Barta bounds for the 1sσ level of SiH¹⁴⁺ at R = 0.15

An electron in ℝ³ has H = −½Δ − 14/r_A − 1/r_B in atomic units, with A and B fixed 0.15 apart. With ξ = (r_A+r_B)/0.15 and η = (r_B−r_A)/0.15, 1sσ is f(ξ)g(η), where f has no node and g has no node. We enclose its energy E without any integral.

Bounds are rounded outwards (lower ones down, upper ones up). Gaps come from the printed bounds.

The atomic ψ = exp(−14r_A) has Hψ/ψ = −98 − 1/r_B, which has no floor. With both cusps, exp(−14r_A − r_B) has Hψ/ψ = −197/2 − 14cos θ, where AB subtends θ at the electron, so −225/2 ≤ E ≤ −169/2.

For E = −(800/9)p², 2r_Ar_B(H−E) acts on fg as the sum of
X = −(ξ²−1)∂² − 2ξ∂ + p²(ξ²−1) − 2.25ξ and Y = −(1−η²)∂² + 2η∂ + p²(1−η²) − 1.95η.
X's lowest eigenvalue α and Y's lowest β grow with p and cancel at 1sσ, so α + β ≥ 0 at some p proves E ≥ −(800/9)p². By Barta's inequality they lie within the ranges of Xf/f and Yg/g for positive trial functions.

From below, take p = 1.095, t = (ξ−1)/(ξ+1) in [0,1), and f = (ξ+1)^(0.03) e^(−1.095ξ). Then Xf/f has the term (2.19×1.03 − 2.25)ξ ≥ 0.0057, and the rest is −0.096 − 0.0009t, which runs from −0.096 at t = 0 to −0.097 at 1. Adding the ξ term's 0.0057, α ≥ −0.10.
Put g = exp(∫v dη) with v = 0.98 + 0.06η. Then Yg/g = 1.199 − 1.95η − 1.199η² − (1−η²)(1.020 + 0.118η + 0.004η²) + 2η(0.98 + 0.06η)
= 0.179 − 0.108η − 0.062η² + 0.118η³ + 0.004η⁴,
whose turning and end values are 0.110 at η = −1, 0.204 at −0.41, 0.114 at 0.74 and 0.130 at 1. So β ≥ 0.11, α + β ≥ 0.01, and E ≥ −(800/9)(1.095)² ≥ −106.6. Here and below, coefficients are shown rounded, but each step and value uses the exact ones.

From above, take p = 1.08, and f = (ξ+1)^(0.04) e^(−1.08ξ). Then Xf/f has the term (2.16×1.04 − 2.25)ξ ≤ −0.0036, and the rest is −0.1264 − 0.0016t, which runs from −0.1264 at t = 0 to −0.1280 at 1. Adding the ξ term's −0.0036, α ≤ −0.130.
Put g = exp(∫v dη) with v = 1.01 + 0.02η. Then Yg/g = 1.1664 − 1.95η − 1.1664η² − (1−η²)(1.0401 + 0.0404η + 0.0004η²) + 2η(1.01 + 0.02η)
= 0.1263 + 0.0296η − 0.0867η² + 0.0404η³ + 0.0004η⁴,
whose turning and end values are −0.0300 at η = −1, 0.1291 at 0.20 and 0.1100 at 1. So β ≤ 0.130, α + β ≤ 0, and E ≤ −(800/9)(1.08)² ≤ −103.68.

At p = 1.095, β's floor 0.11 becomes −1.83 without the coefficient 0.98 and −0.01 without the coefficient 0.06. Without (ξ+1)^(0.03), Xf/f would fall like −0.06ξ and give no bound.

Tuning p and the polynomials in the two exponents, of the listed degrees in t and η, gives these bounds on E. It starts from a fit to the finite-difference results below. The slack is how far the floors lie under α and β at the true p.
degrees | lower | upper | gap/(−E) | slack under α, β | time
0, 0 | −348 | −31 | 304% | 0.001, 2 | 2 ms
0, 1 | −112.6 | −103.6 | 8.6% | 0.001, 0.1 | 20 ms
1, 2 | −105.3 | −104.1 | 1.1% | 3×10⁻⁵, 0.02 | 60 ms
1, 3 | −104.58 | −104.35 | 0.22% | 3×10⁻⁵, 0.003 | 50 ms
2, 4 | −104.443 | −104.407 | 0.034% | <10⁻⁶, 0.0004 | 50 ms
3, 6 | −104.42209 | −104.42181 | 0.00027% | <10⁻⁶, 3×10⁻⁶ | 70 ms

Finite differences, uncertified, give E ≈ −104.422 and α = −β ≈ −0.1205. At degree 2, the best Yg/g touches its floor at −1.00 (weight 0.13) and 0.69 (weight 0.87), the weights being the Lagrange multipliers of the search for the highest floor. As a distribution these have ⟨η⟩ = 0.47 and ⟨η²⟩ = 0.54, against the true 0.54 and 0.47.